Raising a lower bound with batches of operators: 7 electrons in 6 orbitals of the methylthiyl radical with its C–H5 bond stretched to 2.25 Å

The methylthiyl radical (CH₃S, SMILES C[S]), with its C–H5 bond stretched from 1.09 to 2.25 Å. Bond lengths in Å: C–S 1.79. We keep 7 electrons in 6 localized ROHF/cc-pVDZ orbitals of the doublet, and freeze the other 18. Filled in the mean field: 1 = s(S), 2 = σ(C–S), 3 = σ(C–H5). Half filled: 4 = p(S). Empty: 5 = σ*(C–S), 6 = σ*(C–H5).

Let a_p and b_p remove an up and a down electron from orbital p, and E_pq = a_p†a_q + b_p†b_q. Then H = Σ h_pq E_pq + ½ Σ (pq|rs) (E_pq E_rs − δ_qr E_ps) is defined by these rounded integrals, with h_pq = h_qp and (pq|rs) = (qp|rs) = (rs|pq). Any others are set to zero. That can drop small repulsion integrals. With that and the rounding, this H is only a model of the active space. Energies are in millihartree.
h11 = −2839, h22 = −3044, h33 = −1925, h44 = −2448, h55 = −2249, h66 = −1933, h12 = −243, h13 = 43, h15 = 148, h16 = −4, h23 = −12, h25 = 61, h26 = −1, h35 = −84, h36 = −306, h56 = −37
(11|11) = 558, (11|22) = 364, (11|33) = 181, (11|44) = 470, (11|55) = 379, (11|66) = 211, (22|22) = 628, (22|33) = 296, (22|44) = 388, (22|55) = 529, (22|66) = 354, (33|33) = 425, (33|44) = 197, (33|55) = 285, (33|66) = 422, (44|44) = 471, (44|55) = 375, (44|66) = 225, (55|55) = 500, (55|66) = 348, (66|66) = 462
(12|12) = 20, (14|14) = 96, (15|15) = 47, (23|23) = 13, (24|24) = 20, (25|25) = 127, (26|26) = 16, (36|36) = 155, (45|45) = 20, (56|56) = 20
(11|15) = 34, (11|16) = 12, (11|23) = −12, (11|25) = −91, (11|35) = 22, (11|36) = 39, (22|12) = 38, (22|15) = −69, (22|25) = 42, (22|35) = 24, (22|36) = 111, (33|15) = −27, (33|23) = 18, (33|25) = 60, (33|26) = 16, (33|36) = −25, (44|12) = 18, (44|15) = −14, (44|25) = −71, (44|35) = 19, (44|36) = 45, (55|12) = 18, (55|15) = −42, (55|25) = 46, (55|35) = 18, (55|36) = 110, (66|15) = −34, (66|23) = 15, (66|25) = 84, (66|26) = 13, (66|36) = 20
(12|15) = −28, (12|25) = −15, (14|24) = 20, (14|45) = −19, (15|36) = −14, (23|25) = 14, (23|26) = 13, (23|56) = 12, (24|45) = −18, (25|36) = 46, (26|56) = 15

E₀ is the lowest energy of this finite-basis H for 7 electrons with total spin 1/2. ⟨H⟩ is linear in the moments γ_pq = ⟨E_pq⟩ and Γ(pq|rs) = ⟨E_pq E_rs⟩ − δ_qr γ_ps, the spin-free one- and two-electron reduced density matrices (RDMs). As H is real, we can take the state to be real, with γ_pq = γ_qp and Γ(pq|rs) = Γ(rs|pq) = Γ(qp|sr). Minimizing ⟨H⟩ over all values of the moments that meet a chosen set of necessary conditions is a semidefinite program, and gives a lower bound (the variational 2-RDM method, or bootstrap).

Our operators are the excitations E_pq, the triplet excitations M_pq = √6 b_p†a_q, the singlet pairs S_pq = b_q a_p + b_p a_q, the triplet pairs T_pq = √6 a_q a_p, the hole pairs S† and T†, and c_p = √2 a_p and c†. The square roots only clear fractions. Averaging a state over all directions of its spin leaves γ and Γ unchanged, so we always do so, for trial states too. Then γ and Γ determine the averages of our operators' products.

The N-representability conditions that we impose are:
- Sum rules, two for the number of electrons and one for the total spin: Σ γ_pp = 7, Σ_r Γ(pq|rr) = 6γ_pq and Σ Γ(pq|qp) = −12.
- Box bounds: 0 ≤ γ_pp ≤ 2, 0 ≤ Γ(pp|qq) ≤ 4, and any other γ is within ±1 and Γ within ±2.
- ⟨A†A⟩ ≥ 0 for each single operator A above.
- The square O†O has ⟨O†O⟩ ≥ 0 for every real combination O of the operators in a chosen basis, so that their moment matrix ⟨A†B⟩ is positive semidefinite. It has a block for each type of operator, and the constant 1 counts as type E. Complete blocks give the P (S, T), Q (S†, T†) and G (E, M) conditions.

This H is small enough to diagonalize, so we do that first. To make a trial state, we take the main kets of the exact lowest state, and optimize and round their amplitudes. This trial state, which we don't normalize, gives an upper bound. In its kets, pq creates the singlet pair a_p†b_q† + a_q†b_p†, pp creates a_p†b_p†, and a lone p creates a_p†.
ψ = 200|11 22 33 4⟩ − 65|11 22 66 4⟩ − 18|11 33 55 4⟩ − 11|11 26 33 4⟩ + 7|11 22 36 4⟩ + 6|11 55 66 4⟩ − 5|11 22 35 4⟩ + 5|11 24 33 5⟩ − 5|11 25 36 4⟩ − 5|22 33 55 4⟩ − 3|11 24 66 5⟩ − 3|12 33 55 4⟩ + 3|13 22 66 4⟩ − 2|11 22 56 4⟩ + 2|14 22 33 5⟩ + 2|15 22 36 4⟩ + 2|22 55 66 4⟩ + |11 23 56 4⟩
Its energy is U ≈ −11234.642, and its correlation energy, counted from its first ket, is 74. The orbitals hold 2.00, 1.97, 1.80, 1.00, 0.02 and 0.20 electrons, each rounded separately. By the gap we mean U minus the lower bound, and by a gain or loss a rise or fall of the lower bound. We also solve with complete blocks beforehand, and use that bound and E₀ to judge our progress and decide when to stop.

We start from the 72 operators that come nearest to annihilating ψ, and add 12 by a quick search that, after each solve, takes the candidate with the highest estimated gain per operator. That gives this basis:
Block E: E12, E13, E14, E15, E16, E21, E23, E24, E25, E26, E33, E35, E36, E44, E45, E55, E63, E65, E66
Block M: M11, M12, M13, M14, M15, M16, M21, M22, M23, M24, M25, M26, M33, M35, M45, M55, M65, M66
Block S: S15, S22, S25, S26, S35, S36, S44, S45, S55, S56, S66
Block S†: all but S34†, S35†, S46†, S56† and S66†
Block T: T15, T25, T35, T36, T45, T56
Block T†: all but T34†, T35†, T46† and T56†
Block c: c5
Block c†: c1†, c2†
The bound is then −11307.8.

For a large molecule, one solve for each operator is too slow, so here we add batches of up to 7. A candidate is an operator or small group that would give its block a negative eigenvalue at the minimizer, and its square is that of the lowest eigenvector. In each round we shortlist up to 80 candidates, by cheap estimates that use ψ. Choices are made before rounding, and ties or very near ties are broken arbitrarily. Gains, losses and computed bounds follow from the rounded gaps, so a very small gain or loss shows as zero. Moments, matrix entries, weights and other diagnostics are each rounded from unrounded values, so they can disagree in the last digits, or show as zero when small. Numbers are computed in floating point unless they are called proved. Proved bounds are rounded outwards, and the windows between them come from the printed numbers, as do percentages. By the minimizer we mean the optimal moments, taken near their analytic centre if they aren't unique.

If a square averages to −v at the minimizer, forcing it up to zero should raise the bound by about kv²/2, where k is its stiffness. A new operator often gains more than that, since it allows other squares too. One extra solve gives the stiffness of every square: 1/k = gᵀ(∇²Φ)⁻¹g, where g is the gradient of that average with respect to the independent moments, and Φ = −μ Σ log det is the interior-point solver's barrier, summed over the blocks and scalar inequalities, at the central path's point with μ = gap/200.

Candidates can overlap, if they push the minimizer the same way. With C_ij = g_iᵀ(∇²Φ)⁻¹g_j, the overlap of two is C_ij/√(C_ii C_jj), and a batch's joint estimate is the maximum of w·v − wᵀCw/2 over weights w ≥ 0. We fill batches in several ways: by violation per operator, by estimate per operator, by whatever adds most to the joint estimate per operator, and by estimate within each of the two most promising blocks, if that gives a full batch that is new. To offset the factors √6, we divide the violations in blocks M, T and T† by 3 before comparing them. We then solve again for each batch and keep the best. The gains of single candidates and pairs are shown only for comparison, and the pairs are mostly those with the lowest and highest overlaps.

The dual solution is a certificate: it writes ⟨H⟩ as the bound plus nonnegative terms, such as weighted squares. A term's slack is its value in ψ, so the slacks add up to the gap and show where the bound, or ψ, falls short. In a tight certificate, an operator's square can therefore have a large weight only if the operator nearly annihilates ψ. A certificate's split into squares isn't unique, so squares that we quote in different places can come from different splits.

Round 1. The gap is 73.2.
The candidates in any of the batches:
add | lowest eigenvector of the enlarged matrix | eigenvalue −v | eigenvector's square in ψ | k | kv²/2 | gain
1 | 0.6 E36 − 0.3 E33 + 0.3 E63 + 0.6 + … | −0.065 | 0.020 | 3900 | 8.2 | 18.4
E11 | 0.5 E36 + 0.5 E11 − 0.5 E33 − 0.3 E66 + … | −0.12 | 0.023 | 360 | 2.6 | 10.6
E22 | 0.6 E36 + 0.5 E22 − 0.4 E33 + 0.3 E55 + … | −0.21 | 0.052 | 400 | 8.8 | 19.2
E32 | 0.6 E65 + 0.6 E32 + 0.4 E25 − 0.3 E35 + … | −0.22 | 0.066 | 130 | 3.1 | 9.1
E42 | E45 − 0.3 E42 + … | −0.10 | 0.081 | 290 | 1.5 | 1.6
E52 | 0.7 E25 + 0.5 E36 + 0.3 E63 + 0.2 E52 + … | −0.12 | 0.093 | 230 | 1.7 | 15.1
E56 | 0.7 E23 + 0.6 E56 − 0.3 E65 − 0.2 E25 + … | −0.18 | 0.068 | 53 | 0.9 | 6.4
M32 | 0.5 M25 + 0.5 M12 − 0.5 M32 + 0.3 M15 + … | −0.14 | 0.12 | 0.57 | <0.1 | 0.7
S23 | 0.8 S56 − 0.4 S66 + 0.3 S23 + 0.2 S25 + … | −0.13 | 0.20 | 1.0 | <0.1 | 0.5
S33 | 0.9 S66 + 0.4 S33 + 0.2 S22 + 0.1 S26 + … | −0.74 | 0.18 | 42 | 11 | 16.7
S35† | 0.6 S22† + 0.6 S35† − 0.4 S44† − 0.2 S15† + … | −0.20 | 0.066 | 2.0 | <0.1 | 2.1
S66† | 0.8 S33† + 0.4 S66† + 0.4 S22† − 0.2 S36† + … | −0.87 | 0.13 | 34 | 13 | 27.7
T35† | 0.7 T26† + 0.5 T35† − 0.3 T15† + 0.3 T36† + … | −0.13 | 0.091 | 2.5 | <0.1 | 1.1
Some pairs of them:
one | other | overlap | gain from both
1 | E11 | 0.77 | 20.9
1 | E22 | 0.75 | 20.9
1 | S35† | 0.00 | 21.3
E52 | M32 | −0.60 | 16.1
The batches:
filled by | candidates | sum of estimates | joint estimate | gain
most violated | S66†; S33; E32; E22; S35†; E56; S23 | 36.8 | 21 | 43.0
highest estimates | S66†; S33; E22; 1; E32; E11; E42 | 48.2 | 24 | 43.4
best joint estimate | S66†; 1; E52; E32; T35†; M32; E42 | 27.5 | 29 | 52.7
block E only | E22; 1; E32; E11; E42; E52; E56 | 26.8 | 14 | 43.6
We keep the constant, E32, E42, E52, M32, S66† and T35†. To see why E25 and E52 go together, note that E25|11 33 55 4⟩ = E52|11 22 33 4⟩. These kets have amplitudes −18 and 200 in ψ, so they cancel in E25 + 0.09 E52. Its square averages to 0.0066 in ψ, against 0.022 for E25 alone. The new certificate has E52 in the square of E25 + 0.51 E36 − 0.33 E15 + 0.17 E52 + …, with weight 169, and its cross terms with E52 supply 56 of the coefficient 127 of Γ(25|25) in ⟨H⟩.

Round 2. The gap is 20.45.
The candidates in any of the batches:
add | eigenvector | −v | in ψ | k | kv²/2 | gain
E11 | 0.5 E36 + 0.3 E25 − 0.3 E11 + 0.3 + … | −0.0077 | 0.0062 | 9200 | 0.27 | 2.11
E22 | 0.5 E36 + 0.4 E22 − 0.4 E44 + 0.3 E55 + … | −0.013 | 0.0075 | 6100 | 0.52 | 2.11
E46 | 0.7 E45 − 0.7 E46 − 0.3 E42 + … | −0.073 | 0.10 | 0.052 | <0.01 | 0.00
E51 | 0.8 E15 − 0.4 E36 − 0.3 E25 + 0.1 E51 + … | −0.018 | 0.017 | 98 | 0.02 | 1.69
E53 | 0.6 E36 − 0.3 E23 − 0.3 E66 + 0.05 E53 + … | −0.0048 | 0.010 | 460 | 0.01 | 0.77
E54 | 0.7 E24 + 0.5 E14 − 0.5 E45 − 0.2 E54 + … | −0.0022 | 0.033 | 5800 | 0.01 | 0.07
E56 | 0.6 E23 + 0.5 E26 + 0.3 E56 − 0.2 E44 + … | −0.025 | 0.027 | 920 | 0.29 | 1.41
E62 | 0.5 E66 + 0.4 E33 − 0.4 E44 + 0.08 E62 + … | −0.011 | 0.013 | 1800 | 0.11 | 2.01
M36 | 0.6 M23 − 0.3 M65 − 0.3 M36 + 0.3 M12 + … | −0.028 | 0.043 | 340 | 0.13 | 0.55
M56 | 0.7 M55 + 0.3 M26 + 0.3 M13 − 0.2 M56 + … | −0.019 | 0.024 | 550 | 0.10 | 0.40
S11 | S55 + 0.1 S26 + 0.1 S22 + 0.08 S11 + … | −0.024 | 0.032 | 150 | 0.04 | 0.90
S33 | 0.9 S66 + 0.3 S33 + 0.2 S26 + 0.2 S56 + … | −0.13 | 0.007 | 86 | 0.73 | 1.24
S56† | 0.5 S25† − 0.5 S33† + 0.4 S36† − 0.2 S56† + … | −0.032 | 0.021 | 1.9 | <0.01 | 0.97
T16 | 0.8 T25 + 0.5 T36 − 0.3 T15 + 0.1 T16 + … | −0.0074 | 0.015 | 1700 | 0.05 | 0.21
T26 | 0.8 T25 + 0.4 T36 − 0.3 T35 − 0.2 T26 + … | −0.018 | 0.021 | 1100 | 0.18 | 0.48
T46† | T24† + 0.1 T46† − 0.1 T14† − 0.07 T45† | −0.061 | 0.065 | 0.61 | <0.01 | 0.00
Some pairs of them:
one | other | overlap | gain from both
E11 | E22 | 0.47 | 2.11
E46 | E54 | 0.00 | 0.07
E51 | E62 | −0.60 | 3.63
E53 | S56† | 0.60 | 1.75
The batches:
filled by | candidates | sum of estimates | joint estimate | gain
most violated | S33; E46; S56†; E56; S11; T46†; E51 | 1.08 | 0.93 | 5.25
highest estimates | S33; E22; E56; E11; T26; M36; E62 | 2.23 | 2.2 | 6.70
best joint estimate | S33; E22; E56; M36; T16; M56; S11 | 1.86 | 2.3 | 6.42
block E only | E22; E56; E11; E62; E51; E54; E53 | 1.23 | 1.2 | 8.36
We keep E11, E22, E51, E53, E54, E56 and E62.

Round 3. The gap is 12.09.
Terms with most slack, taking at most one from each block: the square of E24 + 0.93 E14 − 0.47 E45 − 0.23 E54 + … with weight 45 has 1.9; the square of T14† + 0.76 T24† − 0.05 T45† with weight 56 has 1.3; the square of M22 + 0.94 M55 + 0.53 M11 − 0.22 M35 + … with weight 45 has 1.0.
The off-diagonal moments that lower the minimizer's energy most, relative to ψ, are Γ(24|45) = 0.23 (0.06 in ψ; coefficient −36 in ⟨H⟩, counting every term with this moment), Γ(25|25) = −0.22 (−0.18 in ψ; coefficient 127 in ⟨H⟩), Γ(26|33) = −0.30 (−0.20 in ψ; coefficient 32 in ⟨H⟩) and Γ(22|35) = −0.16 (−0.09 in ψ; coefficient 48 in ⟨H⟩).
The candidates in any of the batches:
add | eigenvector | −v | in ψ | k | kv²/2 | gain
E46 | 0.8 E45 − 0.5 E46 − 0.2 E42 + 0.03 E24 + … | −0.028 | 0.068 | 0.036 | <0.01 | 0.01
M36, M63 | 0.8 M36 − 0.3 M35 + 0.3 M25 − 0.3 M63 + … | −0.062 | 0.012 | 150 | 0.29 | 0.78
M44 | 0.8 M25 − 0.3 M66 − 0.3 M35 + 0.1 M44 + … | −0.045 | 0.083 | 0.55 | <0.01 | 0.31
M51 | 0.8 M15 + 0.4 M16 − 0.2 M13 − 0.06 M51 + … | −0.015 | 0.011 | 570 | 0.06 | 0.27
M52 | 0.9 M25 − 0.3 M66 − 0.2 M15 − 0.1 M52 + … | −0.033 | 0.0089 | 810 | 0.44 | 0.91
M53 | 0.6 M33 − 0.6 M55 + 0.3 M26 − 0.07 M53 + … | −0.020 | 0.015 | 1100 | 0.22 | 0.57
M61 | 0.7 M12 + 0.5 M15 + 0.4 M21 − 0.05 M61 + … | −0.0082 | 0.012 | 940 | 0.03 | 0.24
M62 | 0.8 M22 + 0.4 M55 − 0.2 M66 − 0.1 M62 + … | −0.027 | 0.014 | 1500 | 0.55 | 1.27
S11 | 0.9 S55 + 0.4 S56 − 0.2 S35 + 0.06 S11 + … | −0.012 | 0.011 | 1900 | 0.14 | 0.40
S23 | 0.8 S56 + 0.4 S36 + 0.3 S25 + 0.1 S23 + … | −0.013 | 0.0085 | 1000 | 0.08 | 0.17
S33 | 0.9 S66 + 0.3 S33 − 0.1 S56 + 0.1 S26 + … | −0.062 | 0.0032 | 150 | 0.29 | 0.62
S35† | 0.6 S11† + 0.4 S15† + 0.3 S33† − 0.3 S35† + … | −0.021 | 0.013 | 76 | 0.02 | 0.32
S56† | 0.7 S11† − 0.4 S25† + 0.4 S23† + 0.1 S56† + … | −0.020 | 0.011 | 260 | 0.05 | 0.21
T56† | 0.9 T25† + 0.4 T15† − 0.1 T13† + 0.08 T56† + … | −0.014 | 0.0070 | 3600 | 0.35 | 0.79
Some pairs of them:
one | other | overlap | gain from both
M61 | S56† | 0.89 | 0.41
M62 | S33 | −0.25 | 1.88
S11 | S56† | 0.75 | 0.59
S35† | S56† | 0.10 | 0.49
The batches:
filled by | candidates | sum of estimates | joint estimate | gain
most violated | S33; E46; S35†; S56†; M44; S23; S11 | 0.58 | 0.53 | 1.79
highest estimates | M62; M52; T56†; S33; M53; M36, M63 | 2.14 | 2.1 | 3.13
best joint estimate | M62; M52; S33; S23; M53; S11; T56† | 2.07 | 2.3 | 3.28
block M only | M62; M52; M53; M36, M63; M51; M61 | 1.59 | 1.6 | 3.32
We keep M36, M51, M52, M53, M61, M62 and M63. Note that M15|22 33 55 4⟩ = −M51|11 22 33 4⟩. These kets have amplitudes −5 and 200 in ψ, so they cancel in M15 − 0.025 M51. Its square averages to 0.0015 in ψ, against 0.0053 for M15 alone. The new certificate has M51 in the square of M15 + 0.49 M12 + 0.23 M22 − 0.04 M51 + …, with weight 38, and its cross terms with M51 supply 10 of the coefficient 47 of Γ(15|15) in ⟨H⟩.

Round 4. The gap is 8.77.
Terms with most slack: the square of E24 + 0.97 E14 − 0.53 E45 − 0.23 E54 + … with weight 38 has 1.6; the square of T14† + 0.75 T24† − 0.05 T45† with weight 62 has 1.4.
The candidates in any of the batches:
add | eigenvector | −v | in ψ | k | kv²/2 | gain
E31 | 0.5 E15 − 0.5 E66 − 0.4 E33 − 0.1 E31 + … | −0.0039 | 0.0045 | 3800 | 0.03 | 0.38
E34 | E45 − 0.2 E42 − 0.08 E14 + 0.04 E34 + … | −0.00018 | 0.035 | 240 | <0.01 | 0.00
E41 | E45 − 0.2 E42 − 0.09 E14 − 0.013 E41 + … | −0.00017 | 0.035 | 6500 | <0.01 | 0.00
E43 | E45 − 0.2 E42 − 0.06 E14 + 0.06 E43 + … | −0.0028 | 0.035 | 1.7 | <0.01 | 0.00
E46 | 0.9 E45 − 0.4 E46 − 0.2 E42 − 0.03 E14 + … | −0.014 | 0.050 | 0.041 | <0.01 | 0.00
E61 | 0.8 E36 + 0.3 E63 − 0.2 E23 + 0.05 E61 + … | −0.0028 | 0.0051 | 25000 | 0.10 | 0.33
E64 | E45 − 0.2 E42 − 0.08 E14 − 0.003 E64 + … | −0.0000058 | 0.035 | 5900 | <0.01 | 0.00
M44 | 0.9 M25 − 0.2 M26 − 0.2 M66 + 0.1 M44 + … | −0.053 | 0.038 | 0.94 | <0.01 | 2.17
M56 | 0.6 M36 + 0.6 M55 − 0.3 M66 − 0.1 M56 + … | −0.0042 | 0.010 | 2200 | 0.02 | 0.07
S11 | S55 + 0.1 S66 + 0.1 S22 + 0.04 S11 + … | −0.0060 | 0.011 | 7500 | 0.14 | 0.16
S23 | 0.7 S56 + 0.5 S36 + 0.3 S55 + 0.09 S23 + … | −0.0074 | 0.0082 | 1000 | 0.03 | 0.07
S33 | 0.7 S66 + 0.6 S55 − 0.2 S44 + 0.2 S33 + … | −0.032 | 0.0062 | 110 | 0.06 | 0.11
S35† | 0.7 S11† + 0.4 S15† + 0.3 S33† − 0.2 S35† + … | −0.0072 | 0.0046 | 250 | 0.01 | 0.05
S56† | 0.6 S36† + 0.5 S25† + 0.3 S22† − 0.07 S56† + … | −0.0043 | 0.0034 | 3700 | 0.03 | 0.06
T56† | 0.7 T15† + 0.6 T25† − 0.3 T36† + 0.05 T56† + … | −0.0031 | 0.0032 | 3700 | 0.02 | 0.10
Some pairs of them:
one | other | overlap | gain from both
E31 | S35† | 0.92 | 0.42
E34 | E43 | −0.22 | 0.00
E41 | E64 | 0.95 | 0.00
E61 | S56† | 0.00 | 0.40
The batches:
filled by | candidates | sum of estimates | joint estimate | gain
most violated | S33; M44; E46; S23; S35†; S11; S56† | 0.27 | 0.22 | 3.03
highest estimates | S11; E61; S33; S56†; E31; S23; M56 | 0.41 | 0.32 | 0.96
best joint estimate | S11; E61; S56†; S33; S23; T56†; M56 | 0.40 | 0.33 | 0.83
block E only | E61; E31; E41; E43; E46; E34; E64 | 0.13 | 0.11 | 0.55
We keep E46, M44, S11, S23, S33, S35† and S56†. The new certificate has E46 in the square of E45 − 0.12 E14 − 0.11 E24 − 0.021 E46 + …, with weight 16.

Round 5. The gap is 5.74.
The candidates in any of the batches:
add | eigenvector | −v | in ψ | k | kv²/2 | gain
E31 | 0.5 E66 + 0.4 E33 + 0.4 E13 + 0.1 E31 + … | −0.0032 | 0.0047 | 21000 | 0.11 | 0.31
E61 | 0.8 E36 + 0.3 E63 − 0.2 E16 + 0.04 E61 + … | −0.0025 | 0.0043 | 41000 | 0.13 | 0.34
M56 | 0.5 M55 − 0.5 M66 + 0.3 M36 − 0.09 M56 + … | −0.0036 | 0.010 | 1500 | 0.01 | 0.06
S12 | 0.9 S55 + 0.4 S66 + 0.2 S25 − 0.04 S12 + … | −0.0025 | 0.0083 | 10000 | 0.03 | 0.04
S13 | 0.9 S66 + 0.3 S33 + 0.2 S25 + 0.07 S13 + … | −0.0065 | 0.0079 | 3500 | 0.07 | 0.11
S34† | S14† + 0.3 S34† − 0.05 S45† + 0.04 S24† | −0.0035 | 0.010 | 260 | <0.01 | 0.01
S46† | S24† + 0.3 S14† − 0.1 S45† − 0.07 S46† | −0.0043 | 0.012 | 2100 | 0.02 | 0.09
T34† | T14† + 0.2 T24† − 0.1 T34† + … | −0.0070 | 0.0056 | 1000 | 0.02 | 0.10
T56† | 0.9 T25† + 0.3 T15† + 0.2 T16† + 0.05 T56† + … | −0.0030 | 0.0028 | 4500 | 0.02 | 0.06
Some pairs of them:
one | other | overlap | gain from both
E61 | S13 | 0.39 | 0.40
M56 | S13 | −0.15 | 0.17
S34† | T34† | 0.91 | 0.16
The batches:
filled by | candidates | sum of estimates | joint estimate | gain
most violated | S13; S46†; S34†; E31; E61; S12; T34† | 0.38 | 0.26 | 0.73
highest estimates | E61; E31; S13; S12; T34†; T56†; S46† | 0.40 | 0.27 | 0.75
best joint estimate | E61; E31; S12; S46†; M56; S13; T34† | 0.39 | 0.28 | 0.78
We keep E31, E61, M56, S12, S13, S46† and T34†.

With 35 operators added, the bound is −11239.60 and the gap is 4.96. We stop here, because little is left to gain in this way.

Gains from completing one block: E → 0.01; M → 0.05; S → 0.00; S† → 0.00; T → 0.00; T† → 0.04.
Completing every block, which gives all of P, Q and G, would leave a gap of 4.85. Adding the T1 and T2 conditions as well, ⟨O†O + OO†⟩ ≥ 0 for every cubic O, would leave 0.895.

The sum-of-squares certificate for the conditions that we chose, rounded to rational numbers and verified in exact arithmetic, proves E₀ ≥ −11239.61. These are some of its main squares:
weight | operator | slack
268 | E25 + 0.47 E66 + 0.42 E33 − 1.71 + … | 0.5
140 | E36 − 0.39 E33 + 0.33 E63 + 0.38 + … | 0.5
123 | E22 + 0.91 E55 + 0.64 E12 − 2.94 + … | 0.2
100 | E33 + 0.99 E66 − 0.24 E35 − 2.02 + … | 0.1
19 | S33† − 0.76 S36† + 0.3 S66† + 0.19 S22† + … | 0.1
16 | S66 + 0.51 S36 + 0.31 S33 + 0.27 S25 + … | 0.1
The sum E33 + E66 counts the electrons in σ(C–H5) and σ*(C–H5) together, and that number fluctuates much less than its parts: its variance is 0.0070 in ψ, against 0.35 for E66 alone.
Note that E36|11 22 66 4⟩ = E63|11 22 33 4⟩. These kets have amplitudes −65 and 200 in ψ, so they cancel in E36 + 0.33 E63. Its square averages to 0.013 in ψ, against 0.20 for E36 alone.
The sum E22 + E55 counts the electrons in σ(C–S) and σ*(C–S) together, and that number fluctuates much less than its parts: its variance is 0.010 in ψ, against 0.041 for E22 alone.

With the trial state, we have proved −11239.61 ≤ E₀ ≤ −11234.64, a window of 4.97, or 6.7% of ψ's correlation energy. Our earlier diagonalization gave E₀ ≈ −11235.24, so the lower bound is off by 4.37 and the upper by 0.60.